Anisotropic chiral Rabi model with a Kerr term: bounds on ⟨b†b⟩

A doublet (σz = ±1, σ₊ = σ₋† = |↑⟩⟨↓|) couples to untruncated oscillators a and b. In units of a's quantum,
H = a†a + 2b†b + 0.5σz + 0.5a†²a² + 0.4(aσ₊ + a†σ₋) + 0.6(b†σ₊ + bσ₋).
Enclose ⟨b†b⟩ in the lowest of the states that H connects to |0,0,↓⟩ (no quanta in a, none in b).

Bounds are rounded outwards (lower ones down, upper ones up), and pivots are rounded down. Widths come from the printed numbers.

aσ₊ annihilates |0,0,↓⟩, and b†σ₊ and a†σ₋ alternately generate |0,0,↓⟩, |0,1,↑⟩, |1,1,↓⟩, |1,2,↑⟩, |2,2,↓⟩, …. In this chain d(n) = ⟨n|H|n⟩ and β(n) = ⟨n−1|H|n⟩², counting sites from 0.
|j,j,↓⟩: d(2j) = j + 2j − 0.5 + 0.5j(j−1) = 0.5j² + 2.5j − 0.5, β(2j) = 0.16j.
|j,j+1,↑⟩: d(2j+1) = j + 2(j+1) + 0.5 + 0.5j(j−1) = 0.5j² + 2.5j + 2.5, β(2j+1) = 0.36(j+1).
Thus d = −0.5, 2.5, 2.5, 5.5, 6.5, 9.5, 11.5, 14.5, … and β = 0, 0.36, 0.16, 0.72, 0.32, 1.08, 0.48, 1.44, ….

The lowest state is a trial state for H + εb†b, whose lowest level therefore obeys E(ε) ≤ E(0) + ε⟨b†b⟩. So E(0) is needed from above, and E(±ε) from below. The state ψ = (100, −20, 3) has Σψ² = 10409 and Σdψ² = −5000 + 1000 + 22.5 = −3977.5, and the links subtract 2(2000√0.36 + 60√0.16) ≥ 2448, so ⟨H⟩ ≤ (−3977.5 − 2448)/10409 ≤ −0.6173. Its own value of b†b, (400 + 9)/10409 ≈ 0.0393, is no bound.

For ε = 0.05, d(2j) = 0.5j² + 2.55j − 0.5 and d(2j+1) = 0.5j² + 2.55j + 2.55. For any weight q > 0, a link can lower the energy by at most qψ(n)² + (β/q)ψ(n−1)², by a completed square. So H ≥ diag R, with R(n) = d(n) − q(n) − β(n+1)/q(n+1) and q(0) = 0. The weights q(2j) = 2.5j and q(2j+1) = 2.5(j+1) give
R(2j) = 0.5j² + 2.55j − 0.5 − 2.5j − 0.144 = 0.5j² + 0.05j − 0.644,
R(2j+1) = 0.5j² + 2.55j + 2.55 − 2.5(j+1) − 0.064 = 0.5j² + 0.05j − 0.014.
Beyond site 3, R(n) ≥ R(4) = 1.456 ≥ x = −0.6158, so there the pivots of H − x, eliminated inwards by p(n) = d(n) − x − β(n+1)/p(n+1), are at least q(n). From q(4) = 5, rounding down:
p(3): 6.2158 − 0.32/5 → 6.1518
p(2): 3.1658 − 0.72/6.1518 → 3.0487
p(1): 3.1658 − 0.16/3.0487 → 3.1133
p(0): 0.1158 − 0.36/3.1133 → 0.0001
All are positive, so E(0.05) ≥ −0.6158.

For ε = −0.05, d(2j) = 0.5j² + 2.45j − 0.5 and d(2j+1) = 0.5j² + 2.45j + 2.45. The same q gives R(2j) = 0.5j² − 0.05j − 0.644 and R(2j+1) = 0.5j² − 0.05j − 0.114. Beyond site 3, R(n) ≥ R(4) = 1.256 ≥ x = −0.6195, and from q(4) = 5:
p(3): 6.0195 − 0.32/5 → 5.9555
p(2): 3.0695 − 0.72/5.9555 → 2.9486
p(1): 3.0695 − 0.16/2.9486 → 3.0152
p(0): 0.1195 − 0.36/3.0152 → 0.0001
So E(−0.05) ≥ −0.6195.

Hence ⟨b†b⟩ ≥ (−0.6158 + 0.6173)/0.05 = 0.03 and ⟨b†b⟩ ≤ (−0.6173 + 0.6195)/0.05 = 0.044. With more digits in the energies, and ⟨b†b⟩ ≈ 0.0376 as the scale:
last site kept | ε | lower | upper | width/⟨b†b⟩
1 | ±0.1 | 0.012 | 0.062 | 1.3
1 | ±0.01 | −0.20 | 0.28 | 13
1 | ±0.001 | −2.30 | 2.38 | 124
3 | ±0.1 | 0.0364 | 0.0389 | 0.066
3 | ±0.01 | 0.03738 | 0.03779 | 0.011
3 | ±0.001 | 0.0367 | 0.0385 | 0.048
5 | ±0.1 | 0.0364 | 0.0389 | 0.066
5 | ±0.01 | 0.03746 | 0.03771 | 0.0066
5 | ±0.001 | 0.037572 | 0.037597 | 6.6e-4

The curvature −E″(0) ≈ 0.024 adds about 0.024|ε| to the width at small ε, while errors in the energies are divided by |ε|. From the row with last site 5 and ε = ±0.001, 0.037572 ≤ ⟨b†b⟩ ≤ 0.037597.